Building the Kantorovich potential of four electrons on 9 sites of a square lattice

A finite lattice model has four electrons, at most one per site. The sites are A (0,0), B (1,0), C (2,0), D (0,1), E (1,1), F (2,1), G (0,2), H (1,2), J (2,2):

  A B C
  D E F
  G H J

The softened Coulomb pair energy 240/(r + 2) is rounded to w = 80, 70, 60, 57, 50 at squared distances r² = 1, 2, 4, 5, 8. The mean occupations are ρ = A 0.5, B 0.4, C 0.3, D 0.9, E 0.5, F 0.3, G 0.5, H 0.4, J 0.2. A plan is a mixture of configurations (lists of occupied sites) with these means, and V is the least mean repulsion of any plan. No quantum state with these occupations has less.

The pair energies are
   B  C  D  E  F  G  H  J
A 80 60 80 70 57 60 57 50
B    80 70 80 70 57 60 57
C       57 70 80 50 57 60
D          80 60 80 70 57
E             80 70 80 70
F                57 70 80
G                   80 60
H                      80

Given any potential u on the sites, call a configuration's repulsion minus its sum of u its net energy. If c is the lowest of the 126 net energies, averaging gives V ≥ c + Σ u_i ρ_i. Start from the Hartree potential Σ_{j≠i} w_ij ρ_j, rounded: u = A 237, B 252, C 232, D 223, E 265, F 247, G 236, H 250, J 238. The lowest is ACGJ, with c = 340 − 237 − 232 − 236 − 238 = −603, so V ≥ −603 + 961.8 = 358.8.

If every lowest configuration has at most k electrons in a set S, but ρ(S) > k, raising u on S by δ gains δ(ρ(S) − k), until a fuller configuration ties. Each step scans many sets for an S with a large gain. It lists the configurations that are lowest, then one that ties with them soonest and its present net energy. A site written twice counts double, and is raised by 2δ.
1. S = D has ρ = 0.9 but gets none from ACGJ. BDFH has 1 there, at 400 − 252 − 223 − 247 − 250 = −572, so δ = 31. Now u = (237, 252, 232, 254, 265, 247, 236, 250, 238), c = −603, V ≥ 386.7.
2. S = ADEGH has ρ = 2.8 but gets 2 from ACGJ, BDFH. AEGJ has 3 there, at 380 − 237 − 265 − 236 − 238 = −596, so δ = 7. Now u = (244, 252, 232, 261, 272, 247, 243, 257, 238), c = −617, V ≥ 392.3.
3. S = DE has ρ = 1.4 but gets at most 1 from ACGJ, AEGJ, BDFH. BDEJ has 2 there, at 414 − 252 − 261 − 272 − 238 = −609, so δ = 8. Now u = (244, 252, 232, 269, 280, 247, 243, 257, 238), c = −625, V ≥ 395.5.
4. S = ABCDG has ρ = 2.6 but gets 2 from AEGJ, BDEJ, BDFH, CDEJ. ACDH has 3 there, at 381 − 244 − 232 − 269 − 257 = −621, so δ = 4. Now u = (248, 256, 236, 273, 280, 247, 247, 257, 238), c = −633, V ≥ 397.9.
5. S = ABDEGH has ρ = 3.2 but gets at most 3 from ACDH, AEGJ, BDEJ, BDFH, BDGJ, CDEJ. BDEH has 4 there, at 440 − 256 − 273 − 280 − 257 = −626, so δ = 7. Now u = (255, 263, 236, 280, 287, 247, 254, 264, 238), c = −654, V ≥ 399.3.
6. S = DEFG has ρ = 2.2 but gets at most 2 from ACDH, AEGJ, BDEH, BDEJ, BDFH, BDGJ. BDFG has 3 there, at 394 − 263 − 280 − 247 − 254 = −650, so δ = 4. Now u = (255, 263, 236, 284, 291, 251, 258, 264, 238), c = −662, V ≥ 400.1.
7. S = ADGH has ρ = 2.3 but gets at most 2 from AEGJ, BDEH, BDEJ, BDFG, BDFH, BDGJ, CDEG. ADFH has 3 there, at 394 − 255 − 284 − 251 − 264 = −660, so δ = 2. Now u = (257, 263, 236, 286, 291, 251, 260, 266, 238), c = −666, V ≥ 400.7.
8. S = ABC has ρ = 1.2 but gets 1 from ADFH, AEGJ, BDEH, BDFG, BDFH, BDGJ, CDEG. ACDH has 2 there, at 381 − 257 − 236 − 286 − 266 = −664, so δ = 2. Now u = (259, 265, 238, 286, 291, 251, 260, 266, 238), c = −668, V ≥ 401.1.
9. S = ABCDEFJ has ρ = 3.1 but gets 3 from ACDH, ACEG, ADFH, AEGJ, BDEH, BDFG, BDFH, BDGJ, CDEG. ADEJ has 4 there, at 407 − 259 − 286 − 291 − 238 = −667, so δ = 1. Now u = (260, 266, 239, 287, 292, 252, 260, 266, 239), c = −671, V ≥ 401.2.
10. S = AABDDEGGH has ρ = 5.1 but gets at most 5 from ACDH, ACEG, ADEJ, ADFH, AEGJ, BDEH, BDFG, BDFH, BDGJ, CDEG. ADEH has 6 there, at 437 − 260 − 287 − 292 − 266 = −668, so δ = 3. Now u = (266, 269, 239, 293, 295, 252, 266, 269, 239), c = −686, V ≥ 401.5.

The lowest configurations can now be mixed into ρ, and such a plan attains the bound:
probability | configuration | repulsion | sum of u
0.3 | BDFG | 70 + 70 + 57 + 60 + 80 + 57 = 394 | 1080
0.2 | ACDH | 60 + 80 + 57 + 57 + 57 + 70 = 381 | 1067
0.1 | ADEH | 80 + 70 + 57 + 80 + 70 + 80 = 437 | 1123
0.1 | ADEJ | 80 + 70 + 50 + 80 + 57 + 70 = 407 | 1093
0.1 | AEGJ | 70 + 60 + 50 + 70 + 70 + 60 = 380 | 1066
0.1 | BDEH | 70 + 80 + 60 + 80 + 70 + 80 = 440 | 1126
0.1 | CDEG | 57 + 70 + 50 + 80 + 80 + 70 = 407 | 1093
Hence V = 0.3·394 + 0.2·381 + 0.1·437 + 0.1·407 + 0.1·380 + 0.1·440 + 0.1·407 = 401.5, which is 79.05 below the mean field, Σ_{i<j} w_ij ρ_i ρ_j = 480.55. Relative to that 79.05, the gap was 54% initially, 12% after step 2, 2.8% after step 5, 0.51% after step 8 and 0.38% after step 9.

An error in the potential leaves the bound valid, at this price:
change | a lowest configuration | change in c | change in Σ u_i ρ_i | loss
u_D + 5 | ACDH | −5 | 4.5 | 0.5
u_D − 5 | ACEG | 0 | −4.5 | 4.5
u_E + 5 | ACEG | −5 | 2.5 | 2.5
u_E − 5 | ACDH | 0 | −2.5 | 2.5
u_B + 5 | BDEG | −5 | 2 | 3
u_B − 5 | ACDH | 0 | −2 | 2
u_C + 5 | ACDH | −5 | 1.5 | 3.5
u_C − 5 | ADEH | 0 | −1.5 | 1.5